Freezing one spin at a time: a lower bound for an acyclic C₉H₁₁ anion in the Hubbard model

The neutral parent is C₉H₁₁, with the SMILES [CH2]C(=C)C(=C)C=CC=C. Its nine carbons, numbered in that order, have one π orbital each, and the eight bonds are 1–2–3, 4–5, 6–7–8–9, 2–4 and 4–6. The Hamiltonian is H = −t Σ hᵢⱼ + U Σ nᵢ↑nᵢ↓, where hᵢⱼ = Σσ (c†ᵢσ cⱼσ + h.c.) hops along a bond. Here t = 1 and U = 6, so energies are in units of t.

We bound E₀, the lowest energy of this finite lattice model with 10 π electrons, from below using only 9×9 matrices.

Bounds are rounded outwards (lower ones down, upper ones up), unless marked “about”. Gaps and percentages come from the printed numbers.

The Hückel levels are ±2.084, ±1.572, ±1, ±0.432 and 0, so 10 free electrons close a shell below a gap of 0.432. Minimizing the one-body part and the interaction separately gives about −4.18. From above, the best determinant found, with Sᶻ = 1, gives 2.471 and a Lanczos vector of spin 1 over 15,876 determinants gives E₀ ≤ 1.344, a correlation energy of 1.127.

Every multiplet has a state with five electrons of each spin. Write H = H↑ + H↓, where H↑ has the up spins' one-body terms and half of the interaction. The down electrons don't move in H↑ (a Falicov–Kimball model), so its minimum is found by freezing them on five atoms, raising those by 3, and filling the lowest five levels. H↓ has the same minimum. There are 126 patterns, in 91 symmetry classes, and all were bounded in interval arithmetic in <0.01 s. These are the lowest eight and the highest two. A bond is cut if just one of its ends holds a frozen electron.

frozen on | equivalent patterns | bonds cut | moving electrons there | energy ≥
{2, 4, 5, 6, 8} | 1 | 5 | 1.30 | 0.0286
{2, 5, 6, 7, 8} | 1 | 6 | 1.33 | 0.1329
{2, 4, 6, 7, 9} | 1 | 5 | 1.31 | 0.1839
{2, 4, 7, 8, 9} | 1 | 5 | 1.35 | 0.2040
{1, 2, 3, 4, 8} | 1 | 4 | 1.27 | 0.2057
{2, 4, 6, 7, 8} | 1 | 4 | 1.30 | 0.2096
{2, 4, 5, 7, 9} | 1 | 6 | 1.33 | 0.2151
{2, 4, 5, 6, 9} | 1 | 4 | 1.29 | 0.2228
{1, 3, 5, 7, 9} | 1 | 6 | 1.48 | 1.2090
{1, 3, 5, 6, 9} | 1 | 6 | 1.48 | 1.2092

With {2, 4, 5, 6, 8} frozen, the filled levels are −0.727, −0.603, −0.132, 0 and 1.491, and the next is 3.067. Before rounding, the filled levels add up to the table's first energy, so E₀ ≥ 2×0.0286 = 0.0572. That closes 77% of the distance from −4.18 to the upper bound and leaves 114% of the correlation energy.

Nothing yet makes the frozen and the moving electrons share one density, as the two spins do at Sᶻ = 0 in any multiplet. Adding Σ wᵢ(nᵢ↑ − nᵢ↓) to H↑ and subtracting it from H↓ leaves H unchanged, and keeps the halves mirror images. A moving electron now pays wᵢ and a frozen one −wᵢ. The table gives mean densities per spin and atom for the pattern above, each rounded on its own, and tuned values of w, with w₁ = 0.

equivalent atoms | frozen | moving | trial state | w
1, 3 | 0 | 0.94 | 0.52 | 0
2 | 1 | 0.21 | 0.55 | −0.21
4 | 1 | 0.52 | 0.61 | −0.19
5 | 1 | 0.22 | 0.56 | −0.01
6 | 1 | 0.21 | 0.58 | −0.09
7 | 0 | 0.89 | 0.58 | −0.11
8 | 1 | 0.13 | 0.54 | −0.13
9 | 0 | 0.93 | 0.53 | −0.03

lowest patterns now | bonds cut | filled levels' sum ≥ | Σw over the pattern | energy ≥
{1, 2, 3, 6, 8} | 5 | −0.0943 | −0.43 | 0.3357
{2, 5, 6, 7, 8} | 6 | −0.2134 | −0.55 | 0.3366
{1, 5, 6, 7, 8} | 4 | −0.0032 | −0.34 | 0.3368
{1, 4, 7, 8, 9} | 5 | −0.1215 | −0.46 | 0.3385
{1, 4, 5, 6, 8} | 5 | −0.0801 | −0.42 | 0.3399
{1, 2, 3, 4, 8} | 4 | −0.1888 | −0.53 | 0.3412

So E₀ ≥ 2×0.3357 = 0.6714, and the gap shrinks by 48%, to 60% of the correlation energy. For other U and electron numbers N the same steps give:

U | N | a lowest pattern at w = 0 | bonds cut | E₀ ≥ | with tuned w | E₀ ≤ (determinant)
−4 | 10 | {1, 3, 4, 7, 9} | 8 | −25.356 | −25.138 | −23.720
0.5 | 10 | {2, 4, 5, 6, 8} | 5 | −8.979 | −8.820 | −8.740
2 | 10 | {2, 4, 5, 6, 8} | 5 | −5.943 | −5.506 | −4.669
4 | 10 | {2, 4, 5, 6, 8} | 5 | −2.700 | −2.127 | −0.547
8 | 10 | {2, 4, 5, 6, 8} | 5 | 2.548 | 3.151 | 4.997
16 | 10 | {2, 4, 5, 6, 8} | 5 | 11.456 | 11.920 | 13.626
6 | 8 | {1, 3, 7, 9} | 5 | −5.943 | −5.329 | −3.529
6 | 12 | {2, 4, 6, 7, 8, 9} | 3 | 10.256 | 11.154 | 13.013